Stark shift of trichloro(methoxy)methane at 50 kV/cm

Treat trichloro(methoxy)methane (SMILES COC(Cl)(Cl)Cl) as a rigid rotor with principal axes a, b and c, ignoring nuclear spin. Its calculated dipole (B3LYP/def2-SVPD) is 2.14 D along the a axis and 1 D along the c axis. With no angular momentum about the field, a state is a function of the field's direction n = (x, y, z) in the frame (a, b, c). In GHz, with its rounded rotational constants, a coupling of 0.5034 per D·kV/cm and L = −i n×∇ on the unit sphere,

H = 1.87 L_x² + 1.62 L_y² + 1.46 L_z² − 53.9x − 25.2z.

Bound its lowest eigenvalue E, and how well 50 kV/cm orients the dipole. All claims are about this model, not about experiment.

Bounds, including derived ones and any figure marked "at least", are rounded outwards (lower ones down, upper ones up), and the field term's minimum is rounded down. Gaps and percentages come from the printed bounds.

The field term alone gives E ≥ −59.5000. To use the kinetic energy, take Barta's bound E ≥ min Hψ/ψ with ψ = exp(k·n). The linear part of this local energy is (3.08k_x − 53.9)x + (3.49k_z − 25.2)z, when k_y = 0, and the rest is −1.87(n×k)_x² − 1.62(n×k)_y² − 1.46(n×k)_z². Cancelling the linear part, with k ≈ (17.5, 0, 7.22), proves E ≥ −581, worse than before. The better choice k = (3.673, 0, 1.67) has

Hψ/ψ ≈ −42.5872x − 19.3717z − 4.518x² + 19.8739xz − 24.912y² − 21.8553z².

Add 26.382(x² + y² + z² − 1), which is zero, and complete the squares:

21.86(x + 0.4545z − 0.9739)² + 1.47y² + 0.01047(z − 0.7791)² − 47.1264.

Done in exact fractions, this gives E ≥ −47.127.

From above, k = (3.96, 0, 1.8) has |⟨n⟩| = coth 2|k| − 1/(2|k|) = 0.8850548, with |k| = 4.349897, and energy (0.8850548/4.349897)(1.54·3.96² + 1.745·1.8² − 53.9·3.96 − 25.2·1.8). Hence E ≤ −46.593.

For a convergent ladder, keep the spherical harmonics up to J, and within the rest replace the field term by its minimum, about −59.5000. That lowers H and leaves only shell J + 1 coupled; higher shells lie above 1.46(J + 2)(J + 3) − 59.5000. At J = 0 the coupled levels solve E = −53.9²/[3(−56.42 − E)] − 25.2²/[3(−56.01 − E)], the rest of shell 1 lies at −56.17, and the bound is the least of all these.

J | lower | Ritz (upper) | gap/|E| | time
0 | −73 | 0 | 157% | 5 ms
1 | −68 | −32 | 77% | 4 ms
2 | −60 | −42 | 39% | 4 ms
3 | −51.0 | −45.6 | 12% | 6 ms
4 | −46.97 | −46.45 | 1.1% | 7 ms
5 | −46.627 | −46.591 | 0.077% | 10 ms
6 | −46.6080 | −46.6060 | 0.0043% | 10 ms
7 | −46.607106 | −46.607027 | 0.00017% | 20 ms
8 | −46.607078 | −46.607075 | 6.4×10⁻⁶% | 20 ms

So the exponentials miss E by 1.1% from below and 0.030% from above, and the ladder passes them at J = 4 and J = 6. Second-order perturbation theory, −(53.9²/3.08 + 25.2²/3.49)/3 = −375, is too low by at least 320. Harmonic libration about the field, with quanta 13.51 and 13.88, gives half their sum less 59.5000, or −45.81, too high by at least 0.79. Taken alone, the dipole along a gives [−41.801, −41.800] and the dipole along c gives [−16.722, −16.721]; their sum is too low by at least 11.

E is concave in the field, and its slope against the relative field is −√(53.9² + 25.2²)⟨cos⟩, for the angle between dipole and field. At 49.5 and 50.5 kV/cm it is at least −46.0808 and −47.1337, against at most −46.60707 midway. So (−46.0808 + 46.60707)/0.01 ≤ √(53.9² + 25.2²)⟨cos⟩ ≤ (−46.60707 + 47.1337)/0.01, and for trichloro(methoxy)methane ⟨cos⟩ lies in [0.88448, 0.88510]. The last Ritz state has ⟨n⟩ = (0.806, 0, 0.366), uncertified, for a dipole along (0.906, 0, 0.424). The next eigenvalue of this H, 3.08 above E without a field, lies in [−32.85762, −32.85757] by the last row's matrices, which is 13.7494 to 13.7496 above it.

Gaps and ratios use the printed bounds unless stated. Intermediate decimals and uncertified values are each rounded from full precision, but the libration estimate uses the printed ones. The comparisons with E use the table's best bounds, which are tighter than the worked exponentials'.